Ground-space overlaps and the gap of an AKLT chain with uniaxial anisotropy

On an infinite chain with the spin-1 states |+⟩, |0⟩, |−⟩, Ω has amplitudes ⋯A(s₁)A(s₂)⋯, where
A(+) = [[0,4], [0,0]]
A(0) = [[1,0], [0,−1]]
A(−) = [[0,0], [−1,0]]
In H = Σhᵢ, each h projects 2 adjacent sites on the kernel of their density matrix in Ω. Bound the bulk gap Δ.

All bounds are rounded outwards (lower ones down, upper ones up). Percentages come from the printed bounds.

The entries of A(s₁)A(s₂) give the 2-site states that occur in Ω:
(1,1): −4|+−⟩ + |00⟩
(1,2): −4|+0⟩ + 4|0+⟩
(2,1): |0−⟩ − |−0⟩
(2,2): |00⟩ − 4|−+⟩
They span 4 of 9 dimensions. Products of length 2 span all 2×2 matrices and 3 sites have exactly 4 zero-energy states. So on any longer stretch those differ only by their end indices, and Ω is the infinite chain's only one.

Lower bounds. Let εₘ be the least nonzero level of m consecutive terms with open ends. Terms more than 1 apart commute, so their products are ≥ 0, and ‖h‖ ≤ 1. Squaring the block and adding its translates, as Knabe did, then gives Δ ≥ (mεₘ − 1)/(m − 1). Gosset and Mozgunov's weights j(m + 1 − j) on the terms give (28/27)(ε₆ − 3/28) at m = 6. A semidefinite program also finds a γ for which H² − γH splits into positive m-term pieces and positive distant products, so Δ ≥ γ.
m | largest matrix | εₘ ≥ | Knabe | Gosset–Mozgunov | unknowns in the program | γ | seconds
2 | 7 | 1/2 | none | none | 5 | none | 0.01
3 | 19 | 0.3527 | 0.0290 | 0.0731 | 59 | 0.1064 | 0.07
4 | 51 | 0.2733 | 0.0310 | 0.0872 | 525 | 0.11363 | 0.2
5 | 141 | 0.2269 | 0.0336 | 0.0919 | 4407 | 0.11395 | 16
6 | 393 | 0.1980 | 0.0376 | 0.0942 | – | not run | 0.3

The transfer map E(X) = ΣA(s)XA(s)ᵀ is [[1,16], [1,1]] on X₁₁,X₂₂ and −1 on X₁₂ (likewise transposed). From (x + 3)(x + 1)²(x − 5) = 0 its top eigenvalue is λ = 5, with left eigenvector L = diag(1, 4) and right R = diag(4, 1). The next in modulus is −3, so the correlation length is 1.96.

Inner products of n-site ground states are entries of Eⁿ, here block by block:
E²: [[17,32], [2,17]]; 1
E³: [[49,304], [19,49]]; −1
E⁴: [[353,1088], [68,353]]; 1
E⁵: [[1441,6736], [421,1441]]; −1
They fix δ = ‖G_XY G_YZ − G_XYZ‖, where G projects on the zero-energy states of adjacent stretches X, Y, Z. Following Fannes, Nachtergaele and Werner, cover the chain by blocks XY of m terms, s = |X| = |Z| sites apart. Each is at least εₘ(1 − G), and those projectors add up to an operator with gap at least 1 − 2δ. Averaging over the s placements gives Δ ≥ (s/m)εₘ(1 − 2δ):
2+1+2 sites: δ² = (761 + 17√385)/3610, δ ≤ 0.551, no bound
2+2+2 sites: δ ≤ 0.319, Δ ≥ (2/3)·0.3527·0.362 ≥ 0.0851
3+2+3 sites: δ ≤ 0.346, Δ ≥ (3/4)·0.2733·0.308 ≥ 0.0631
3+3+3 sites: δ ≤ 0.207, Δ ≥ (3/5)·0.2269·0.586 ≥ 0.0797
4+3+4 sites: δ ≤ 0.213, Δ ≥ (4/6)·0.1980·0.574 ≥ 0.0757
Nachtergaele's martingale method instead sorts an excitation by the leftmost site Z at which it leaves the ground space. If YZ has n sites and m terms, X is infinite and δ√n < 1, then Δ ≥ εₘ(1 − δ√n)²/m:
∞+2+1 sites: δ ≤ 0.296, δ√3 ≤ 0.513, Δ ≥ 1/2·0.487²/2 ≥ 0.0592
∞+3+1 sites: δ ≤ 0.175, δ√4 ≤ 0.35, Δ ≥ 0.3527·0.65²/3 ≥ 0.0496
∞+4+1 sites: δ ≤ 0.104, δ√5 ≤ 0.233, Δ ≥ 0.2733·0.767²/4 ≥ 0.0401
∞+5+1 sites: δ ≤ 0.0623, δ√6 ≤ 0.153, Δ ≥ 0.2269·0.847²/5 ≥ 0.0325
∞+6+1 sites: δ ≤ 0.0374, δ√7 ≤ 0.099, Δ ≥ 0.1980·0.901²/6 ≥ 0.0267

One site has density matrix [[2,0,0], [0,1,0], [0,0,2]]/5. A single mode Σₓe^(ikx)(Oₓ − ⟨O⟩)Ω is orthogonal to Ω, so Δ is at most its energy f/S, where f and S are the Fourier sums over all x of ⟨O₀†HOₓ⟩ and of the connected Cₓ = ⟨O₀†Oₓ⟩. Leaving out each O that repeats a bound:
O | ⟨O⟩ | C₀, C₁, C₂ | f | k | S | Δ ≤
Sᶻ | 0 | 4/5, −16/25, 48/125 | 52/225 − (52/225) cos k | π | 4 | 26/225
|+⟩⟨+| | 2/5 | 6/25, −4/25, 12/125 | 26/225 − (2/25) cos k | π | 26/25 | 22/117
|+⟩⟨0| | 0 | 1/5, −2/25, 2/125 | 47/225 − (29/225) cos k | π | 2/5 | 38/45
|+⟩⟨−| | 0 | 2/5, 0, 0 | 18/25 − (2/25) cos k | 0 | 2/5 | 8/5
|0⟩⟨+| | 0 | 2/5, −2/25, 2/125 | 104/225 − (32/225) cos k | π | 3/5 | 136/135
|0⟩⟨0| | 1/5 | 4/25, 0, 0 | 52/225 − (4/45) cos k | 0 | 4/25 | 8/9
Optimizing a plane wave of one tensor that replaces the A's on 1, 2, 3, 4, 5 sites (8, 24, 72, 216, 648 parameters, 2 s) gives Δ ≤ 26/225, 0.11434, 0.11431, 0.11431, 0.11431 at k = π.

So 0.11395 ≤ Δ ≤ 0.11431, a width of 0.31% of the upper bound. Overlapping blocks reach 74% of the upper bound, and the martingale method 52%.